Intermediate Hamiltonians for the Haken exciton potential

In the continuum in three dimensions, H = −½∇² + V(r) in atomic units, with V(r) = −(1 + 2(e^(−2r) + e^(−4r)))/r. Bound the lowest level E with ℓ = 2 and with ℓ = 3, by splitting off a solvable Coulomb Hamiltonian H₀ and projecting the rest on N functions. Errors, in brackets, are relative to the binding energy.

Bounds are rounded outwards (lower ones down, upper ones up), and the Sturmians' κ and Z in the safe direction. Errors come from the printed numbers.

Write H = H₀ + W with W > 0. By Cauchy–Schwarz, W ≥ Σ|i⟩(B⁻¹)ᵢⱼ⟨j| for any N functions, where Bᵢⱼ = ⟨i|1/W|j⟩. Bazley takes H₀'s lowest eigenstates, so the levels are bounded below by those of an N×N matrix, but capped at the first level of H₀ that is left out. Ritz's upper bound uses ⟨i|W|j⟩ in place of B⁻¹. Integrals and eigenvalues are enclosed in interval arithmetic, and errors are measured from the middle of a validated node count's interval. The tables give that matrix's lowest eigenvalue, the cap, and the resulting bounds.

For ℓ = 2, −0.05561459 < E < −0.05561458, and the next level is between −0.03129 and −0.03128. The base potential −5/r leaves W = 2(2 − e^(−2r) − e^(−4r))/r. H₀'s levels begin −25/18, −25/32 and −0.5, and its first two reduced radial functions are r³e^(−5r/3) and (1 − 5r/12)r³e^(−5r/4). In the first, ⟨1/W⟩ ≈ 0.5319446, whose inverse 1.87990 replaces ⟨W⟩ ≈ 2.14619. For N = 2, with normalized functions, B ≈ [[0.5319446, −0.1657019], [−0.1657019, 1.052305]] and B⁻¹ ≈ [[1.97686, 0.311288], [0.311288, 0.999312]].
N | matrix's lowest | cap | lower | Ritz | lower, next level
1 | 0.4910 | −25/32 | −0.782 (1310%) | 0.758 (1460%) | −0.782 (2400%)
2 | 0.04093 | −0.5 | −0.500 (799%) | 0.072 (229%) | −0.500 (1500%)
3 | −0.03679 | −25/72 | −0.348 (526%) | −0.0310 (44%) | −0.348 (1010%)
4 | −0.05273 | −25/98 | −0.256 (360%) | −0.0516 (7.2%) | −0.256 (718%)
6 | −0.05560766 | −25/162 | −0.1544 (178%) | −0.055601 (0.024%) | −0.155 (395%)
The cap sets the lower bound on E at N = 1, 2, 3, 4 and 6.

Bound Coulomb states are not complete, but the Sturmians Sₙ, which are r³ e^(−κr) times Laguerre polynomials orthonormal in the weight 1/r, are. With a base −Z/r, they make H₀ + ½κ² diagonal, with entries κ(n + 3) − Z for n = 0, 1, …. Projecting W on Sₙ/r then proves E ≥ −½κ² if that diagonal plus B⁻¹ is positive, and no omitted entry is negative. Any Z ≥ 5 keeps W positive, and Z is taken about as large as the omitted entries allow. The Ritz column uses its own κ, at which −½κ² is its result, with a safety margin of 0.00002%. For N = 1, κ = 1.25 and Z = 5 give the entries −1.25 and 0, and B⁻¹ ≈ 3.93029 lifts the first to 2.7. For N = 2, κ = 1 and Z = 5 give the entries −2, −1 and 0. Then B ≈ [[0.252266, 0.00291689], [0.00291689, 0.254334]], and the sum [[1.96460, −0.0454689], [−0.0454689, 2.93236]] has determinant 5.8.
N | κ | Z | lower | Sturmian Ritz | time
1 | 1.25 | 5 | −0.782 (1310%) | −0.0556118 (0.0050%) | 60 ms
2 | 1 | 5 | −0.500 (799%) | −0.0556120 (0.0046%) | 0.1 s
3 | 0.834 | 5 | −0.348 (526%) | −0.0556123 (0.0041%) | 0.2 s
4 | 0.715 | 5 | −0.256 (360%) | −0.0556126 (0.0036%) | 0.4 s
6 | 0.556 | 5 | −0.1546 (178%) | −0.0556132 (0.0025%) | 0.7 s
From below, these Sturmians don't beat the best result with six bound states.

For ℓ = 3, −0.0312503253 < E < −0.0312503252, and the next level is between −0.02001 and −0.02000. With the base −5/r, H₀'s levels begin −25/32, −0.5 and −25/72, and its first two reduced radial functions are r⁴e^(−5r/4) and (1 − r/4)r⁴e^(−r). In the first, ⟨1/W⟩ ≈ 0.901311, whose inverse 1.10949 replaces ⟨W⟩ ≈ 1.24403. For N = 2, with normalized functions, B ≈ [[0.9013113, −0.2649151], [−0.2649151, 1.575667]] and B⁻¹ ≈ [[1.16717, 0.196235], [0.196235, 0.667645]].
N | matrix's lowest | cap | lower | Ritz | lower, next level
1 | 0.3282 | −0.5 | −0.500 (1500%) | 0.463 (1580%) | −0.500 (2400%)
2 | 0.05224 | −25/72 | −0.348 (1010%) | 0.074 (337%) | −0.348 (1640%)
3 | −0.00851 | −25/98 | −0.256 (719%) | −0.0032 (90%) | −0.256 (1180%)
4 | −0.02545 | −25/128 | −0.196 (527%) | −0.0240 (23%) | −0.196 (880%)
6 | −0.031111 | −1/8 | −0.1250 (300%) | −0.03105 (0.64%) | −0.125 (525%)
The cap sets the lower bound on E at N = 1, 2, 3, 4 and 6.

With Sturmians, the entries are κ(n + 4) − Z. For N = 1, κ = 1 and Z = 5 give the entries −1 and 0, and B⁻¹ ≈ 3.99170 lifts the first to 3.0. For N = 2, κ = 0.834 and Z = 5 give the entries −1.664, −0.83 and 0.004. Then B ≈ [[0.2502401, 0.0003757284], [0.0003757284, 0.2506387]], and the sum [[2.33217, −0.00599060], [−0.00599060, 3.15982]] has determinant 7.4.
N | κ | Z | lower | Sturmian Ritz | time
1 | 1 | 5 | −0.500 (1500%) | −0.0312503165 (0.000028%) | 60 ms
2 | 0.834 | 5 | −0.348 (1010%) | −0.0312503165 (0.000028%) | 0.1 s
3 | 0.715 | 5 | −0.256 (719%) | −0.0312503165 (0.000028%) | 0.2 s
4 | 0.625 | 5 | −0.196 (527%) | −0.0312503167 (0.000027%) | 0.4 s
6 | 0.5 | 5 | −0.1250 (300%) | −0.0312503170 (0.000026%) | 0.7 s
From below, these Sturmians don't beat the best result with six bound states.